Entropy of the lattice gas with at most three particles to a bond on the pyrochlore lattice

The infinite pyrochlore lattice has sites A, B, C and D in each cell (x,y,z). The bonds are A–B, A–B(−1,0,0), A–C, A–C(0,−1,0), A–D, A–D(0,0,−1), B–C, B–C(1,−1,0), B–D, B–D(1,0,−1), C–D, C–D(0,1,−1) and their translates, where a bare letter means cell 0. Each site holds n = 0 to 3 particles, and cᵢⱼ is 1 if nᵢ + nⱼ > 3 and otherwise 0. The Boltzmann weight has a factor (1 − cᵢⱼ) for each bond. Z sums these weights on a box of N sites with free boundaries. Bound p = lim (ln Z)/N, the entropy per site.

Bounds are rounded outwards (lower ones down, upper ones up). Gaps and percentages come from the printed numbers.

Give the states 0, 1, 2, 3 independent probabilities (1/2, 1/2, 0, 0) on A, B and C; (1/3, 1/3, 1/3, 0) on D, which breaks no exclusion. No state has an entropy above p, so p ≥ 0.7945.

Order the sites by z, then y, then x, then letter, and write the weight as a product of one factor W per site, which depends on that site and on a few earlier ones, its shield. Summing over the last site turns its W into a number R(shield), and so on backwards, so each site multiplies Z by between min R and max R. Moving a positive factor from some sites in one W to their translates in another leaves p unchanged, and can make R more even. Each site is numbered 0, and its shield 1, 2, … is the first k of its list.
A: B(−1,0,0), C(0,−1,0), D(0,0,−1), D(0,1,−1), C(1,−1,0), D(1,0,−1)
B: A, C(1,−1,0), D(1,0,−1), D(0,1,−1), D(1,1,−1), C(2,−1,0)
C: B, A, D(0,1,−1), D(0,2,−1), D(−1,2,−1), D(1,1,−1)
D: C, B, A, D(−1,0,0), D(1,−1,0), D(0,−1,0)
States that break an exclusion within the shield cannot occur, and are left out.

With nothing moved, only the sites that interact with site 0 matter.
A: With the exclusion already obeyed on 1–2, 1–3 and 2–3, W = (1 − c₀₁)(1 − c₀₂)(1 − c₀₃), so R(000) = 4, R(001) = R(010) = R(011) = R(100) = R(101) = R(110) = R(111) = 3, R(003) = R(030) = R(300) = 1, and otherwise R = 2.
B: With the exclusion already obeyed on 2–3, W = (1 − c₀₁)(1 − c₀₂)(1 − c₀₃). The 40 sums run from R(003) = 1 to R(000) = 4.
C: With the exclusion already obeyed on 1–2, W = (1 − c₀₁)(1 − c₀₂)(1 − c₀₃). The 40 sums run from R(003) = 1 to R(000) = 4.
D: With the exclusion already obeyed on 1–2, 1–3 and 2–3, W = (1 − c₀₁)(1 − c₀₂)(1 − c₀₃), so R(000) = 4, R(001) = R(010) = R(011) = R(100) = R(101) = R(110) = R(111) = 3, R(003) = R(030) = R(300) = 1, and otherwise R = 2.
Hence 1 × 1 × 1 × 1 ≤ e^(4p) ≤ 4 × 4 × 4 × 4, and 0.000 ≤ p ≤ 1.387.

At k = 3, move factors from 1 of A to 0 of B; 2 of A to 0 of C; 3 of A to 0 of D; 3 of D to 0 of A; 2 of D to 0 of B and 1 of D to 0 of C.
A: With the exclusion already obeyed on 1–2, 1–3 and 2–3, W = (1 − c₀₁)(1 − c₀₂)(1 − c₀₃) · (8/7)^(−n₀² + n₁² + n₂² + n₃²), so R(000) = 1 + 0.875 + 0.586 + 0.301 = 2.762, R(001) = R(010) = R(100) = 2.813, R(002) = R(020) = R(200) = 3.199, R(003) = R(030) = R(300) = 3.326, R(011) = R(101) = R(110) = 3.215, R(111) = 3.674, R(112) = R(121) = R(211) = 2.228 + 1.950 = 4.178, and otherwise R = 3.656.
B: With the exclusion already obeyed on 2–3, W = (1 − c₀₁)(1 − c₀₂)(1 − c₀₃) · (7/8)^(2n₀²). The 40 sums run from R(003) = 1.000 to R(000) = 1 + 0.766 + 0.344 + 0.090 = 2.200.
C: With the exclusion already obeyed on 1–2, W = (1 − c₀₁)(1 − c₀₂)(1 − c₀₃) · (7/8)^(2n₀²). The 40 sums run from R(003) = 1.000 to R(000) = 1 + 0.766 + 0.344 + 0.090 = 2.200.
D: With the exclusion already obeyed on 1–2, 1–3 and 2–3, W = (1 − c₀₁)(1 − c₀₂)(1 − c₀₃) · (7/8)^(n₀² − n₁² − n₂² − n₃²), so R(000) = 1 + 0.875 + 0.586 + 0.301 = 2.762, R(001) = R(010) = R(100) = 2.813, R(002) = R(020) = R(200) = 3.199, R(003) = R(030) = R(300) = 3.326, R(011) = R(101) = R(110) = 3.215, R(111) = 3.674, R(112) = R(121) = R(211) = 2.228 + 1.950 = 4.178, and otherwise R = 3.656.
Hence, rounding outwards, 2.761 × 1.000 × 1.000 × 2.761 ≤ e^(4p) ≤ 4.178 × 2.200 × 2.200 × 4.178, and 0.507 ≤ p ≤ 1.110.

Next, arbitrary moved factors are optimized for each side separately, the lower one by a local search. The upper bound is then the Markov entropy decomposition, which replaces the entropy per site by that of a site given its shield. Gaps are relative to Δ ≈ 0.924, the midpoint of the best bounds.
k | shield states | p ≥ | p ≤ | gap/Δ | time
3 | 126 | 0.920 | 0.939 | 2.1% | 0.2 s
4 | 504 | 0.920 | 0.934 | 1.5% | 0.5 s
5 | 2,016 | 0.920 | 0.933 | 1.4% | 2 s
6 | 7,512 | 0.9203 | 0.9270 | 0.73% | 13 s

The Bethe approximation, 0.9348, lies 0.84% of Δ above the best upper bound. At k = 4, the upper bound is 1.387 with nothing moved, 0.951 with one-site factors, 0.937 with pairs and 0.934 with triples, as with all factors.

The local distribution that attains the k = 6 upper bound has, uncertified, ⟨nᵢ⟩ = 0.696, against 0.625 in the product state. With an added weight w^(nᵢ) for each site, the bounds on p are these.
w | product state ≥ | k = 4 ≥ | k = 4 ≤
4/5 | 0.663 | 0.774 | 0.785
7/8 | 0.714 | 0.831 | 0.843
10/11 | 0.736 | 0.856 | 0.868
1 | 0.794 | 0.920 | 0.934
11/10 | 0.855 | 0.987 | 1.002
8/7 | 0.881 | 1.014 | 1.030
5/4 | 0.942 | 1.081 | 1.098